The saturation field of a Heisenberg magnet on a hexagon

Site i has spin sᵢ and spin vector Sᵢ (ħ = 1). When −BΣᵢ Sᵢᶻ is added, the fully polarized state is a ground state exactly when B ≥ B*. Enclose B* for
  (a) H = S₁·S₂ + S₁·S₆ + S₂·S₃ + S₃·S₄ + S₄·S₅ + S₅·S₆, with all spins 1/2
  (b) H = S₁·S₂ + S₁·S₆ + S₂·S₃ + S₃·S₄ + S₄·S₅ + S₅·S₆, with all spins 3/2
  (c) H = S₁·S₂ + S₁·S₆ + S₂·S₃ + S₃·S₄ + S₄·S₅ + S₅·S₆, with all spins 1

(a) Put nᵢ = sᵢ − Sᵢᶻ ≥ 0 and let J be the couplings. Counted from the polarized state, the energy is Σ Jnᵢnⱼ + Σ (B − Σⱼ Jsⱼ)nᵢ plus the transverse exchange. With |A|² = A†A, that exchange is the cross part of W/2, where
  W = (1/2)|2S₁⁺ + S₂⁺ + S₆⁺|² + (1/2)|S₂⁺ + 2S₃⁺ + S₄⁺|² + (1/4)|2S₂⁺ − S₄⁺ − S₆⁺|² + (1/2)|S₄⁺ + 2S₅⁺ + S₆⁺|² + (3/4)|S₄⁺ − S₆⁺|².
The rest of W is Σ κᵢSᵢ⁻Sᵢ⁺, and Sᵢ⁻Sᵢ⁺ = nᵢ(2sᵢ + 1 − nᵢ) ≤ 2sᵢnᵢ. Both W and Σ Jnᵢnⱼ are nonnegative and can be dropped. So no number of flips lowers the energy once B ≥ Σⱼ Jsⱼ + κᵢsᵢ at every site:
site | Σⱼ Jsⱼ | κᵢ | field
1 | 1 | 2 | 2
2 | 1 | 1/2 + 1/2 + 1 = 2 | 2
3 | 1 | 2 | 2
4 | 1 | 1/2 + 1/4 + 1/2 + 3/4 = 2 | 2
5 | 1 | 2 | 2
6 | 1 | 1/2 + 1/4 + 1/2 + 3/4 = 2 | 2
So B* ≤ 2.

One magnon, made by Σ uᵢSᵢ⁻, lowers the energy if B < Σ Jsᵢsⱼ(uᵢ − uⱼ)²/Σ sᵢuᵢ². With u = (1, −1, 1, −1, 1, −1),
  B* ≥ [(3/2)·2²]/[3·1²] = 2. The bounds meet, so B* = 2.

(b) Now
  W = (1/2)|2S₁⁺ + S₂⁺ + S₆⁺|² + (1/2)|S₂⁺ + 2S₃⁺ + S₄⁺|² + (1/4)|2S₂⁺ − S₄⁺ − S₆⁺|² + (1/2)|S₄⁺ + 2S₅⁺ + S₆⁺|² + (3/4)|S₄⁺ − S₆⁺|².
It is enough that B reach these fields:
site | Σⱼ Jsⱼ | κᵢ | field
1 | 3 | 2 | 6
2 | 3 | 1/2 + 1/2 + 1 = 2 | 6
3 | 3 | 2 | 6
4 | 3 | 1/2 + 1/4 + 1/2 + 3/4 = 2 | 6
5 | 3 | 2 | 6
6 | 3 | 1/2 + 1/4 + 1/2 + 3/4 = 2 | 6
So B* ≤ 6.

With u = (1, −1, 1, −1, 1, −1),
  B* ≥ [(27/2)·2²]/[9·1²] = 6. The bounds meet, so B* = 6.

(c) Now
  W = (1/2)|2S₁⁺ + S₂⁺ + S₆⁺|² + (1/2)|S₂⁺ + 2S₃⁺ + S₄⁺|² + (1/4)|2S₂⁺ − S₄⁺ − S₆⁺|² + (1/2)|S₄⁺ + 2S₅⁺ + S₆⁺|² + (3/4)|S₄⁺ − S₆⁺|².
It is enough that B reach these fields:
site | Σⱼ Jsⱼ | κᵢ | field
1 | 2 | 2 | 4
2 | 2 | 1/2 + 1/2 + 1 = 2 | 4
3 | 2 | 2 | 4
4 | 2 | 1/2 + 1/4 + 1/2 + 3/4 = 2 | 4
5 | 2 | 2 | 4
6 | 2 | 1/2 + 1/4 + 1/2 + 3/4 = 2 | 4
So B* ≤ 4.

With u = (1, −1, 1, −1, 1, −1),
  B* ≥ [6·2²]/[6·1²] = 4. The bounds meet, so B* = 4.